A Delsarte–Yudin test of an eigenspace embedding of the point graph of a generalized quadrangle of order (4, 6) as a ground state of 1/(r² + 2) on S³⁹

N = 125 classical particles lie on the unit sphere in ℝ⁴⁰, and r is the chord between two. The energy E sums 1/(r² + 2) over all 7750 pairs, and E₀ is its minimum. The candidate is the vertices of the point graph of a generalized quadrangle of order (4, 6), which is distance-regular with intersection array {28, 24; 1, 7}, projected on the eigenspace −7 of its adjacency matrix and normalized.

Bounds are rounded outwards (lower ones down, upper ones up). Unlike other decimals, differences from a bound (also as percentages) use its printed value.

A vertex has 28, 96 others at graph distances 1, 2. The eigenvalue equation for the inner products t_i at distance i reads 28t₁ = −7, 1 + 3t₁ + 24t₂ = −7t₁, so they are −1/4, 1/16. Their squares sum to 25/8 over all vertices, which confirms the dimension 125/(25/8) = 40.

With t = x·y = 1 − r²/2, a pair has f(t) = 1/(4 − 2t). The zonal polynomials of S³⁹ are P₁ = t, P₂ = (40t² − 1)/39, P₃ = (14t³ − t)/13, P₄ = (616t⁴ − 84t² + 1)/533, … Decimals are calculated from unrounded values, and then rounded.
t | partners n | f | P₂ | P₃ | P₄
−1/4 | 28 | 2/9 | 1/26 | 1/416 | −59/17056
1/16 | 96 | 8/31 | −9/416 | −121/26624 | 5581/4366336
So E/N = ½ Σ n f = 4324/279. The candidate's structure factors S_k = 1 + Σ n P_k are S₁ = 0, S₂ = 0, S₃ = 525/832, S₄ = 139975/136448, so it's a 2-design. Any configuration's S_k are sums of squares, and for h = Σ c_k P_k,
2E/N = 125c₀ − h(1) + Σ n (f − h) + Σ_(k≥1) c_k S_k.
A bound needs h ≤ f and c₁, c₂, … ≥ 0.

Interpolating f at its own −1/4, −1/4, 1/16, 1/16 gives Newton coefficients 2/9, 8/81, 128/2511, 2048/77841, and h = 32636/129735 + (69176/544887) P₁ + (7904/129735) P₂ + (13312/544887) P₃. It proves E₀/N ≥ 15.49049, and misses the candidate by (c₃S₃)/2 ≈ 0.0077.

In an ideal 3-design, the 124 partners would have Σt = −1, Σt² = 17/8, Σt³ = −1. Gauss quadrature puts them at the roots of 224t² + 104t − 3, that is at −0.4915, 0.0272, with weights 8.44, 115.56. Let h touch f nearby. The divided differences of f at −1/2, −1/2, 0, 0 are
order 0: 1/5, 1/5, 1/4, 1/4
order 1: 2/25, 1/10, 1/8
order 2: 1/25, 1/20
order 3: 1/50
Newton's products expand as
t + 1/2 = 1/2 + P₁
(t + 1/2)² = 11/40 + P₁ + (39/40) P₂
(t + 1/2)²t = 1/40 + (9/28) P₁ + (39/40) P₂ + (13/14) P₃
So h = 503/2000 + (177/1400) P₁ + (117/2000) P₂ + (13/700) P₃. The slack f − h = (1/50)(t + 1/2)²t²/(2 − t) is nonnegative on [−1, 1). Hence E₀/N ≥ (125c₀ − h(1))/2 = (125 × 503/2000 − 91/200)/2, and
15.49125 ≤ E₀/N ≤ 15.49821.

These bounds differ by 0.00696, which is 7.0% of the 0.100 saved over random positions. Of the slack, 7.0% comes from t = −1/4, 8.8% from t = 1/16 and 84.2% from S₃.

Lower degrees give 15.437 (degree 1, contacts at −0.008) and 15.481 (degree 2, contacts at −1, 0.009).